An angle-dependent inverse-square term in three dimensions

(a) In polar coordinates in three dimensions, let K = −∇² + 16r² + V(θ)/r² with V = 1 − cos²θ (ħ²/2m = 1). Decide whether K is bounded below, and if so enclose its lowest energy E₀.
(b) As in (a), with V = 1 − 2 cos²θ.
(c) As in (a), with V = 1 − 4 cos²θ.

Bounds are rounded outwards (lower ones down, upper ones up). Gaps and percentages come from the rounded numbers as printed.

(a) Let Λ be the lowest level of the angular operator H = L² + V. The radial problem has Λ/r², so by Hardy's inequality K is bounded below if Λ > −1/4, and not if Λ < −1/4. The ground state of H has no node, so work among functions of θ alone. The angular Laplacian is Δψ = ψ″ + ψ′ cot θ, with weight sin θ. With c = cos θ ∈ [−1, 1], V = 1 − c².

For real W(θ), integrating ‖ψ′ + Wψ‖² by parts gives H = A†A + U, with A = d/dθ + W and U = V + div W − W², where div W = W′ + W cot θ. As A†A ≥ 0, Λ ≥ inf U, and a number lies under U if the difference can be written with no negative term. With W = (bc³ + ac) sin θ, U = b²c⁸ + (2ab − b²)c⁶ + (a² − 2ab + 5b)c⁴ + (−a² + 3a − 3b − 1)c² + 1 − a, and inf U is largest near a = 0.348 and b = −0.0229. For W = (7c/20 − c³/40) sin θ,
  div W = −c⁴/8 + 9c²/8 − 7/20 and W² = −c⁸/1600 + 29c⁶/1600 − 7c⁴/50 + 49c²/400
  U = c⁸/1600 − 29c⁶/1600 + 3c⁴/200 + c²/400 + 13/20
  U − 13/20 = c⁸/1600 − 29c⁶/1600 + 3c⁴/200 + c²/400 = c²(1 − c²)[c²(7/400 − c²/1600) + 1/400] ≥ 0
so Λ ≥ 13/20 = 0.65.

Take ψ = 1 + c²/6, so that ψ′ = −(c/3) sin θ. Averaging over the normalized measure, ⟨cⁿ⁺²⟩/⟨cⁿ⟩ = (n + 1)/(n + 3) and odd moments vanish, so ⟨c²⟩ = 1/3, ⟨c⁴⟩ = 1/5 and ⟨c⁶⟩ = 1/7. Then
  norm = ⟨c⁴/36 + c²/3 + 1⟩ = 1/180 + 1/9 + 1 = 67/60
  kinetic = ⟨−c⁴/9 + c²/9⟩ = −1/45 + 1/27 = 2/135
  potential = ⟨−c⁶/36 − 11c⁴/36 − 2c²/3 + 1⟩ = −1/252 − 11/180 − 2/9 + 1 = 449/630
and Λ ≤ (2/135 + 449/630)/(67/60) = 2750/4221 < 0.65151.

So K is bounded below. Its Friedrichs extension has E₀ = 8(1 + √(Λ + 1/4)), which increases with Λ: E₀ ≥ 8(1 + √(9/10)) = 8 + 12√10/5 > 15.58946 and E₀ ≤ 8(1 + √(15221/16884)) < 15.59581.

So 15.58946 ≤ E₀ ≤ 15.59581, a gap of 0.041% of E₀ itself. Numerically (uncertified) E₀ ≈ 15.595357. On the same scale the lower bound misses it by 0.038%, and the upper by 0.0029%.

(b) With c = cos θ ∈ [−1, 1], V = 1 − 2c².

With W = ac sin θ, U = a²c⁴ + (−a² + 3a − 2)c² + 1 − a, and inf U is largest near a = 0.684. For W = (2c/3) sin θ,
  div W = 2c² − 2/3 and W² = 4c²/9 − 4c⁴/9
  U = 4c⁴/9 − 4c²/9 + 1/3
  U − 2/9 = 4c⁴/9 − 4c²/9 + 1/9 = (4/9)(c² − 1/2)² ≥ 0
so Λ ≥ 2/9 > 0.222.

Take ψ = 1 + c²/3, so that ψ′ = −(2c/3) sin θ. Averaging over the normalized measure, ⟨cⁿ⁺²⟩/⟨cⁿ⟩ = (n + 1)/(n + 3) and odd moments vanish, so ⟨c²⟩ = 1/3, ⟨c⁴⟩ = 1/5 and ⟨c⁶⟩ = 1/7. Then
  norm = ⟨c⁴/9 + 2c²/3 + 1⟩ = 1/45 + 2/9 + 1 = 56/45
  kinetic = ⟨−4c⁴/9 + 4c²/9⟩ = −4/45 + 4/27 = 8/135
  potential = ⟨−2c⁶/9 − 11c⁴/9 − 4c²/3 + 1⟩ = −2/63 − 11/45 − 4/9 + 1 = 88/315
and Λ ≤ (8/135 + 88/315)/(56/45) = 40/147 < 0.273.

So K is bounded below. Its Friedrichs extension has E₀ = 8(1 + √(Λ + 1/4)), which increases with Λ: E₀ ≥ 8(1 + √(17/36)) = 8 + 4√17/3 > 13.497 and E₀ ≤ 8(1 + √(307/588)) = 8 + 4√921/21 < 13.781.

So 13.497 ≤ E₀ ≤ 13.781, a gap of 2.1% of E₀ itself. Numerically (uncertified) E₀ ≈ 13.7723. On the same scale the lower bound misses it by 2.0%, and the upper by 0.063%.

(c) With c = cos θ ∈ [−1, 1], V = 1 − 4c².

With W = (bc³ + ac) sin θ, U = b²c⁸ + (2ab − b²)c⁶ + (a² − 2ab + 5b)c⁴ + (−a² + 3a − 3b − 4)c² + 1 − a, and inf U is largest near a = 1.53 and b = −0.339. For W = (25c/16 − 3c³/8) sin θ,
  div W = −15c⁴/8 + 93c²/16 − 25/16 and W² = −9c⁸/64 + 21c⁶/16 − 925c⁴/256 + 625c²/256
  U = 9c⁸/64 − 21c⁶/16 + 445c⁴/256 − 161c²/256 − 9/16
  U + 19/30 = (c² − 1/4)²[(1 − c²)(141/128 − 9c²/64) + 7/1024] + 3c²/1024 + 383/245760 ≥ 0
so Λ ≥ −19/30 > −0.6334.

Take ψ = 1 + c², so that ψ′ = −2c sin θ. Averaging over the normalized measure, ⟨cⁿ⁺²⟩/⟨cⁿ⟩ = (n + 1)/(n + 3) and odd moments vanish, so ⟨c²⟩ = 1/3, ⟨c⁴⟩ = 1/5 and ⟨c⁶⟩ = 1/7. Then
  norm = ⟨c⁴ + 2c² + 1⟩ = 1/5 + 2/3 + 1 = 28/15
  kinetic = ⟨−4c⁴ + 4c²⟩ = −4/5 + 4/3 = 8/15
  potential = ⟨−4c⁶ − 7c⁴ − 2c² + 1⟩ = −4/7 − 7/5 − 2/3 + 1 = −172/105
and Λ ≤ (8/15 − 172/105)/(28/15) = −29/49 < −0.5918.

So −0.6334 ≤ Λ ≤ −0.5918, a gap of 12% of Λ's distance from the Hardy limit (0.344). Numerically (uncertified) Λ ≈ −0.59449. On the same scale the lower bound misses it by 11%, and the upper by 0.78%. As Λ < −1/4, K is unbounded below: shrinking a state sends its energy to −∞.